Free energy of the six-state Potts antiferromagnet on the bilayer kagome lattice

The infinite bilayer kagome lattice has sites A to F in each cell (x,y). The bonds are A–B, A–C, A–C(−1,0), A–E, A–E(0,−1), B–D, B–D(−1,0), B–F, B–F(0,−1), C–D, C–E, C–E(1,−1), D–F, D–F(1,−1), E–F and their translates, where a bare letter means cell 0. Each site has one of the colours a, b, c, d, e, f, and δᵢⱼ is 1 for equal colours and 0 otherwise. The Boltzmann weight has a factor (1/4)^δᵢⱼ for each bond. Z sums these weights on a box of N sites with free boundaries. Bound p = lim (ln Z)/N, which is −βf per site.

Bounds are rounded outwards (lower ones down, upper ones up). Gaps and percentages come from the printed numbers.

The best product state found is uniform. By Gibbs–Bogoliubov, p is at least any state's entropy plus its mean log weight, here ln 6 + (5/12) ln(1/4), so p ≥ 1.2141.

Order the sites by y, then x, then letter, and write the weight as a product of one factor W per site, which depends on that site and on a few earlier ones, its shield. Summing over the last site turns its W into a number R(shield), and so on backwards, so each site multiplies Z by between min R and max R. Moving a positive factor from some sites in one W to their translates in another leaves p unchanged, and can make R more even. Each site is numbered 0, and its shield 1, 2, … is the first k of its list, but always includes those before the semicolon, with which it interacts.
A: C(−1,0), E(0,−1); E(1,−1), D(−1,0), F(0,−1), F(1,−1), E(−1,0)
B: A, D(−1,0), F(0,−1); F(1,−1), E(1,−1), F(−1,0), F(2,−1)
C: A, E(1,−1); B, F(1,−1), E(2,−1), F(2,−1), E(−1,0)
D: C, B, F(1,−1); F(2,−1), A, E(1,−1), E(2,−1)
E: C, A; D, B, E(−1,0), F(−1,0), E(2,−1)
F: E, D, B; F(−1,0), E(−1,0), F(2,−1), F(−2,0)
Shield states are listed up to permuting the colours.

With nothing moved, only the sites that interact with site 0 matter.
A: W = (1/4)^(δ₀₁ + δ₀₂), so R(aa) = 1/16 + 5 = 81/16, R(ab) = 2×1/4 + 4 = 9/2.
B: W = (1/4)^(δ₀₁ + δ₀₂ + δ₀₃), so R(aaa) = 1/64 + 5 = 321/64, R(aab) = R(aba) = R(abb) = 1/16 + 1/4 + 4 = 69/16, R(abc) = 3×1/4 + 3 = 15/4.
C: W = (1/4)^(δ₀₁ + δ₀₂), so R(aa) = 1/16 + 5 = 81/16, R(ab) = 2×1/4 + 4 = 9/2.
D: W = (1/4)^(δ₀₁ + δ₀₂ + δ₀₃), so R(aaa) = 1/64 + 5 = 321/64, R(aab) = R(aba) = R(abb) = 1/16 + 1/4 + 4 = 69/16, R(abc) = 3×1/4 + 3 = 15/4.
E: W = (1/4)^(δ₀₁ + δ₀₂), so R(aa) = 1/16 + 5 = 81/16, R(ab) = 2×1/4 + 4 = 9/2.
F: W = (1/4)^(δ₀₁ + δ₀₂ + δ₀₃), so R(aaa) = 1/64 + 5 = 321/64, R(aab) = R(aba) = R(abb) = 1/16 + 1/4 + 4 = 69/16, R(abc) = 3×1/4 + 3 = 15/4.
Hence 9/2 × 15/4 × 9/2 × 15/4 × 9/2 × 15/4 ≤ e^(6p) ≤ 81/16 × 321/64 × 81/16 × 321/64 × 81/16 × 321/64, and 1.412 ≤ p ≤ 1.618.

At k = 2, move factors from 1,2 of A to 0,2 of C; 2,3 of B to 0,3 of D; 1,2 of E to 0,1 of C and 2,3 of F to 0,2 of D.
A: W = (1/4)^(δ₀₁ + δ₀₂) · (7/8)^δ₁₂, so R(aa) = 7/128 + 5×7/8 = 567/128, R(ab) = 2×1/4 + 4 = 9/2.
B: W = (1/4)^(δ₀₁ + δ₀₂ + δ₀₃) · (6/7)^δ₂₃, so R(aaa) = 3/224 + 5×6/7 = 963/224, R(aab) = R(aba) = 1/16 + 1/4 + 4 = 69/16, R(abb) = 3/14 + 3/56 + 4×6/7 = 207/56, R(abc) = 3×1/4 + 3 = 15/4.
C: W = (1/4)^(δ₀₁ + δ₀₂) · (8/7)^(δ₀₁ + δ₀₂), so R(aa) = 4/49 + 5 = 249/49, R(ab) = 2×2/7 + 4 = 32/7.
D: W = (1/4)^(δ₀₁ + δ₀₂ + δ₀₃) · (7/6)^(δ₀₂ + δ₀₃), so R(aaa) = 0.021 + 5 = 5.021, R(aab) = R(aba) = 0.073 + 0.292 + 4 = 4.365, R(abb) = 0.250 + 0.085 + 4 = 4.335, R(abc) = 0.2500 + 2×0.2917 + 3 ≈ 3.833.
E: W = (1/4)^(δ₀₁ + δ₀₂) · (7/8)^δ₁₂, so R(aa) = 7/128 + 5×7/8 = 567/128, R(ab) = 2×1/4 + 4 = 9/2.
F: W = (1/4)^(δ₀₁ + δ₀₂ + δ₀₃) · (6/7)^δ₂₃, so R(aaa) = 3/224 + 5×6/7 = 963/224, R(aab) = R(aba) = 1/16 + 1/4 + 4 = 69/16, R(abb) = 3/14 + 3/56 + 4×6/7 = 207/56, R(abc) = 3×1/4 + 3 = 15/4.
Hence, rounding outwards, 567/128 × 207/56 × 32/7 × 3.833 × 567/128 × 207/56 ≤ e^(6p) ≤ 9/2 × 69/16 × 249/49 × 5.022 × 9/2 × 69/16, and 1.409 ≤ p ≤ 1.529.

At k = 3, move factors from 1,2 of A to 0,2 of C; 2,3 of B to 0,3 of D; 1,2 of C to 0,3 of A; 1,2 of D to 0,3 of C; 1,2 of E to 0,1 of C and 2,3 of F to 0,2 of D.
A: W = (1/4)^(δ₀₁ + δ₀₂) · (8/9)^δ₁₂ · (10/9)^δ₀₃, so R(aaa) = 5/81 + 5×8/9 = 365/81, R(aab) = 1/18 + 80/81 + 4×8/9 = 745/162, R(aba) = R(abb) = 5/18 + 1/4 + 4 = 163/36, R(abc) = 2×1/4 + 10/9 + 3 = 83/18.
B: W = (1/4)^(δ₀₁ + δ₀₂ + δ₀₃) · (6/7)^δ₂₃, so R(aaa) = 3/224 + 5×6/7 = 963/224, R(aab) = R(aba) = 1/16 + 1/4 + 4 = 69/16, R(abb) = 3/14 + 3/56 + 4×6/7 = 207/56, R(abc) = 3×1/4 + 3 = 15/4.
C: W = (1/4)^(δ₀₁ + δ₀₂) · (9/8)^(δ₀₁ + δ₀₂) · (9/10)^δ₁₂ · (8/7)^δ₀₃, so R(aaa) = 0.081 + 5×0.900 = 4.581, R(aab) = 0.071 + 1.029 + 4×0.900 = 4.700, R(aba) = R(abb) = 0.3214 + 0.2813 + 4 ≈ 4.603, R(abc) = 2×0.281 + 1.143 + 3 = 4.705.
D: W = (1/4)^(δ₀₁ + δ₀₂ + δ₀₃) · (7/6)^(δ₀₂ + δ₀₃) · (7/8)^δ₁₂, so R(aaa) = 0.019 + 5×0.875 = 4.394, R(aab) = 0.064 + 0.255 + 4×0.875 = 3.819, R(aba) = 0.073 + 0.292 + 4 = 4.365, R(abb) = 0.250 + 0.085 + 4 = 4.335, R(abc) = 0.2500 + 2×0.2917 + 3 ≈ 3.833.
E: W = (1/4)^(δ₀₁ + δ₀₂) · (8/9)^δ₁₂, and R = 1/18 + 5×8/9 = 9/2 always.
F: W = (1/4)^(δ₀₁ + δ₀₂ + δ₀₃) · (6/7)^δ₂₃, so R(aaa) = 3/224 + 5×6/7 = 963/224, R(aab) = R(aba) = 1/16 + 1/4 + 4 = 69/16, R(abb) = 3/14 + 3/56 + 4×6/7 = 207/56, R(abc) = 3×1/4 + 3 = 15/4.
Hence, rounding outwards, 365/81 × 207/56 × 4.581 × 3.819 × 9/2 × 207/56 ≤ e^(6p) ≤ 83/18 × 69/16 × 4.706 × 4.394 × 9/2 × 69/16, and 1.414 ≤ p ≤ 1.498.

Next, arbitrary moved factors are optimized for each side separately, the lower one by a local search. The upper bound is then the Markov entropy decomposition, which replaces the entropy per site by that of a site given its shield. Gaps are relative to Δ = p − 1.2141, the gain over uniformly random states, which is 0.236 at the midpoint of the best bounds.
k | shield states | p ≥ | p ≤ | gap/Δ | time
2 | 21 | 1.418 | 1.529 | 47% | 0.05 s
3 | 30 | 1.422 | 1.497 | 32% | 0.07 s
4 | 90 | 1.431 | 1.469 | 16% | 0.1 s
5 | 312 | 1.443 | 1.454 | 4.7% | 0.1 s
6 | 1,218 | 1.4491 | 1.4518 | 1.1% | 0.6 s
7 | 5,256 | 1.4492 | 1.4508 | 0.68% | 8 s

The Bethe approximation, 1.4579, lies 3.0% of Δ above the best upper bound. At k = 5, the upper bound is 1.618 with nothing moved, no better with one-site factors, 1.456 with pairs and 1.454 with triples, as with all factors.

The local distribution that attains the k = 7 upper bound has, uncertified, ⟨δᵢⱼ⟩ = 0.050, against 0.167 in the product state. With the weight (1/4)^(δᵢⱼ) changed to w^(δᵢⱼ), the bounds on p are these.
w | product state ≥ | k = 5 ≥ | k = 5 ≤
1/10 | 0.864 | 1.357 | 1.380
1/6 | 1.045 | 1.396 | 1.413
1/5 | 1.121 | 1.415 | 1.429
1/4 | 1.214 | 1.443 | 1.454
1/3 | 1.334 | 1.4873 | 1.4940
2/5 | 1.409 | 1.5213 | 1.5258
3/5 | 1.578 | 1.6173 | 1.6185